Pairing of 24 active neutrons in the orbits above ¹³²Sn: quasi-spin bounds

Above a frozen core, the model keeps five levels (f7/2, p3/2, p1/2, h9/2, f5/2) at ε = 0, 0.9, 1.4, 1.6, 2 MeV, with room for Ω = 4, 2, 1, 5, 3 time-reversed pairs. All 24 neutrons are paired (seniority 0). With p_j pairs in level j, and S₊ = Σ S_j₊ creating a pair in any state,
H = 1.8 p₂ + 2.8 p₃ + 3.2 p₄ + 4 p₅ − G S₊S₋, G = 0.06 MeV.
Bound the lowest energy E in this sector.

Bounds are rounded outwards (lower ones down, upper ones up), and the terms that go into them to the safe side. Gaps come from the printed numbers, unless stated otherwise.

The levels are quasi-spins 2, 1, 1/2, 5/2, 3/2, with S_j₊S_j₋ = p_j(Ω_j − p_j + 1). The Fermi sea p = (4, 2, 1, 5, 0) gives E ≤ 22.4 − 0.06·(4·1 + 2·1 + 1·1 + 5·1) = 21.68. The total quasi-spin is ≤ 15/2, so its Casimir gives S₊S₋ ≤ 12·4 = 48 and E ≥ 22.4 − 0.06·48 = 19.52. The state φ that attains 48 fills each level to 4/5, and has energy (4/5)·34.4 − 2.88 ≤ 24.6400.

Schur complement. The state φ draws 12 of 15 places without replacement, so its energy variance is (12·3/14)·[113.52/15 − (34.4/15)²] ≤ 5.93646. Orthogonal to φ the quasi-spin is ≤ 13/2, so S₊S₋ ≤ 11·3 and H ≥ 22.4 − 0.06·33 = 20.42. The lower root of (24.64 − E)(20.42 − E) = 5.93646 gives E ≥ 19.3068.

Two-level pieces. Write H as a sum of four pieces, each with one step of the spectrum and a share of G, so that E is at least the sum of their minima. With q pairs above level k, a piece is tridiagonal in q, for two quasi-spins that Perron–Frobenius makes maximal.
k | piece | quasi-spins | q | lowest ≥
1 | 1.8 q − 0.0006 S₊S₋ | 2, 11/2 | 8 to 11 | 14.37837
2 | 1 q − 0.0072 S₊S₋ | 3, 9/2 | 6 to 9 | 5.77743
3 | 0.4 q − 0.0072 S₊S₋ | 7/2, 4 | 5 to 8 | 1.78861
4 | 0.8 q − 0.045 S₊S₋ | 6, 3/2 | 0 to 3 | −0.81917
Piece 1 has diagonal (14.3784, 16.1802, 17.9844, 19.791) and off-diagonal −0.0006·(√108, √120, √66). Shifted by −14.37837, its pivots are 3.00×10⁻⁵, 0.506, 3.61, 5.4 > 0.
Piece 2 has diagonal (5.784, 6.7768, 7.7984, 8.8488) and off-diagonal −0.0072·(√126, √160, √108). Shifted by −5.77743, its pivots are 0.00657, 0.00518, 0.419, 3.1 > 0.
Piece 3 has diagonal (1.8056, 2.184, 2.5912, 3.0272) and off-diagonal −0.0072·(√126, √168, √120). Shifted by −1.78861, its pivots are 0.0170, 0.0109, 0.00636, 0.26 > 0.
Summing all four, E ≥ 21.1252.

Barta. No off-diagonal element of H is positive, so E is at least the least local energy Hψ/ψ of any ψ > 0. With the amplitude Π x_j^p_j on each placement of the 12 pairs, Hψ/ψ = Σ 2ε_j p_j − G[12 + (Σ p_j/x_j)(Σ (Ω_j − p_j) x_j)]. For x = 1, 0.584, 0.353, 0.257, 0.0713, the five lowest of the 29 fillings p and the highest are
(4, 2, 0, 3, 3): 25.2 − 0.06·(12 + 61.17355·0.867) ≥ 21.2977
(1, 2, 1, 5, 3): 34.4 − 0.06·(12 + 68.78851·3) ≥ 21.2980
(4, 2, 1, 5, 0): 22.4 − 0.06·(12 + 29.71278·0.2139) ≥ 21.2986
(4, 2, 1, 2, 3): 24.8 − 0.06·(12 + 60.11536·0.771) ≥ 21.2990
(4, 0, 0, 5, 3): 28 − 0.06·(12 + 65.53099·1.521) ≥ 21.2996
(3, 2, 1, 5, 1): 26.4 − 0.06·(12 + 42.73802·1.1426) ≥ 22.7500
So E ≥ 21.2977.

Cauchy–Schwarz. Here the hole ordering S₊S₋ = S₋S₊ + 9 does better. With weights w = 0.0614, 0.0569, 0.054, 0.4221, 0.4056 of sum 1, S₋S₊ ≤ Σ S_j₋S_j₊/w_j, so H ≥ Σ f_j(p_j) − 0.54 with convex f_j:
f₁ = −(0.06/0.0614)(p + 1)(4 − p), increments −1.9544, 0, 1.9544, 3.9088
f₂ = 1.8 p − (0.06/0.0569)(p + 1)(2 − p), increments 1.8000, 3.9090
f₃ = 2.8 p − (0.06/0.054)(p + 1)(1 − p), increments 3.9111
f₄ = 3.2 p − (0.06/0.4221)(p + 1)(5 − p), increments 2.7736, 3.0579, 3.3421, 3.6264, 3.9107
f₅ = 4 p − (0.06/0.4056)(p + 1)(3 − p), increments 3.8521, 4.1479, 4.4438
The 12 smallest increments end at 3.9107 (next: 3.9111) and give p = (4, 2, 0, 5, 1), so E ≥ 0 + 3.6 − 1.11112 + 16 + 3.40828 − 0.54 ≥ 21.3571.

The projected BCS state (S₁₊ + 0.55 S₂₊ + 0.3 S₃₊ + 0.2 S₄₊ + 0.038 S₅₊)¹²|0⟩/12! has a squared norm of about 1.43×10⁻⁹, the t¹² coefficient of (1 + t)⁴ (1 + 0.3025 t)² (1 + 0.09 t) (1 + 0.04 t)⁵ (1 + 0.001444 t)³. It has ⟨p⟩ ≈ 3.99, 1.98, 0.966, 4.62, 0.444 and, from unrounded values, Σ 2ε_j⟨p_j⟩ ≤ 22.83771 and ⟨S₊S₋⟩ ≥ 22.927024, so E ≤ 22.83771 − 0.06·22.927024 ≤ 21.46209. Barta's least and greatest local energies Hψ/ψ for a converged ψ > 0 (29 components, 10 ms) give 21.45565 ≤ E ≤ 21.45566, with ⟨p⟩ ≈ 3.99, 1.98, 0.965, 4.63, 0.438. That upper bound is a gain of 0.22434 MeV on the sea, of which this projected state misses 2.9%.

The column G = 0.06 gives the gap from each lower bound above to 21.45566, as a share of that gain. The other two use their own gains, and retuned, unrounded bounds.
method | G = 0.015 | G = 0.06 | G = 0.24 | time
Casimir | 7452% | 863% | 78% | <1 ms
Schur | 18376% | 958% | 40% | <1 ms
two-level pieces | 88% | 147% | 10% | 90 ms
Barta | 177% | 70% | 2.7% | 50 ms
Cauchy–Schwarz | 0.19% | 44% | 28% | 60 ms